Casimir bounds for spins 1 on a pair of butterflies linked at the bodies

All 8 sites have spin s = 1. H = Σ J Sᵢ·Sⱼ over 12 bonds:
J = 3 on 1–2, 1–5, 2–6, 5–6
J = 1 on 1–3, 1–4, 2–3, 2–4, 5–7, 5–8, 6–7, 6–8
Bound E₀, the lowest of its 6561 energies, by splitting H into solvable pieces.

Bounds are rounded outwards (lower ones down, upper ones up). Gaps, the slack and its shares come from the printed numbers.

If H is a sum of pieces, E₀ is at least the sum of their lowest eigenvalues. S(A) sums the spins on the sites A, so S(A)² = Σ s(s+1) + 2Σ Sᵢ·Sⱼ. Two such spins of sizes a and b, coupled to c (written a ⊗ b → c), have S(A)·S(B) = [c(c+1) − a(a+1) − b(b+1)]/2. Images are under the 16 symmetries generated by (7 8), (3 4), (1 2)(5 6) and (1 5)(2 6)(3 7)(4 8).

Minimizing each bond, E₀ ≥ −4×3×1×(1 + 1) − 8×1×(1 + 1) = −40. That would need S₁·S(2,3,4,5) = −4×2 = −8, below its minimum −5.

A star is a site with some of its neighbours. A linear program shares the couplings among stars:
  S₁·S(2,3,4,5) ≥ −1×(4 + 1) = −5; likewise S₂·S(1,3,4,6), S₅·S(1,6,7,8) and S₆·S(2,5,7,8)
  0.5 S₁·S(2,5) ≥ −0.5×1×(2 + 1) = −1.5; likewise S₂·S(1,6), S₅·S(1,6) and S₆·S(2,5)
Pairs in several pieces get their full J: 2×1 + 2×0.5 = 3 on 1–2, 1–5 (and pairs equivalent by symmetry). So E₀ ≥ −4×5 − 4×1.5 = −26. Triangles such as S(1,2,3)² gain nothing. Bicliques such as S(1,2)·S(3,4) gain nothing.

S(A)², S(B)² and S(A)·S(B) commute, so mixed pieces are solvable too, bonded or not:
  (2/3) S₁·S(2,3,5) + (1/9) S(2,3,5)² is least at 1 ⊗ 3 → 2: (2/3)×(−4) + (1/9)×12 = −4/3 [8 images]
  (1/6) S₁·S(2,5) ≥ −(1/6)×1×(2 + 1) = −1/2; likewise S₂·S(1,6), S₅·S(1,6) and S₆·S(2,5)
  −(2/9) S₁·S(6,7) + (1/18) S(6,7)² is least at 1 ⊗ 2 → 3: −(2/9)×2 + (1/18)×6 = −1/9 [8 images]
Pairs in several pieces get their full J: 4×2/3 + 2×1/6 = 3 on 1–2, 1–5; 2/3 + 2/9 + 1/9 = 1 on 1–3; 4×2/9 − 4×2/9 = 0 on 1–6; 2/9 − 2/9 = 0 on 1–7 (and pairs equivalent by symmetry). Subtract the squares' s(s+1) terms, (32/9)×2 = 64/9. So E₀ ≥ −8×4/3 − 4×1/2 − 8×1/9 − 64/9 = −62/3.

Any state's mean energy bounds E₀ from above. A collinear state with 2, 5 down frustrates 1–3, 1–4, 6–7, 6–8 and gives −4×3 − 4×1 + 4×1 = −12. In a coupled state Sᵢ acts as gᵢS(A) (projection theorem), with g = 1 at first. Joining A to B adds the energy K times the product S(A)·S(B), where K = Σ J gᵢgⱼ over the bonds between them:
  Align S(1,6) to 2: g = 1/2.
  Align S(2,5) to 2: g = 1/2.
  S₄ with S₈, 1 ⊗ 1 → 0: product (0 − 2 − 2)/2 = −2, K = 0, energy 0.
  S(1,6) with S(2,5), 2 ⊗ 2 → 0: product (0 − 6 − 6)/2 = −6, K = 4×3×(1/2)×(1/2) = 3, energy −18.
  S₃ with S₇, 1 ⊗ 1 → 0: product (0 − 2 − 2)/2 = −2, K = 0, energy 0.
So E₀ ≤ −18, with S = 0.

method | certified E₀ | relative gap to −19.154
12 bonds | ≥ −40.000 | 109%
+ 48 stars | ≥ −26.000 | 36%
+ 4 triangles | ≥ −26.000 | 36%
+ 3 bicliques | ≥ −26.000 | 36%
20 pieces as above | ≥ −20.667 | 7.9%
SDP, ⟨O†O⟩ ≥ 0 for O linear in the spins (7 moments, <0.1 s) | ≥ −26.667 | 39%
SDP, O quadratic (67 moments, 0.1 s) | ≥ −19.599 | 2.3%
collinear | ≤ −12.000 | 37%
coupled | ≤ −18.000 | 6.0%
diagonalization (blocks ≤ 280, <0.1 s) | −19.155 to −19.154 | 0

Uncertified ⟨Sᵢ·Sⱼ⟩, averaged over images, in the ground state (coupled state in brackets): −1.191 (−1.500) on 1–2, −0.349 (0.000) on 1–3, −1.537 (−1.500) on 1–5. The last split's slack, −19.154 + 20.667 = 1.513, divides among its pieces by how far their means in that state (from unrounded correlations) exceed their minima:
piece | mean | minimum | share with images
(2/3) S₁·S(2,3,5) + (1/9) S(2,3,5)² | −1.212 | −4/3 | 64%
−(2/9) S₁·S(6,7) + (1/18) S(6,7)² | −0.0665 | −1/9 | 24%
(1/6) S₁·S(2,5) | −0.455 | −0.5 | 12%

Diagonalization finds S = 0 for the ground state. It puts other total spins, led by 1, above −19.047, so at least 0.107 higher.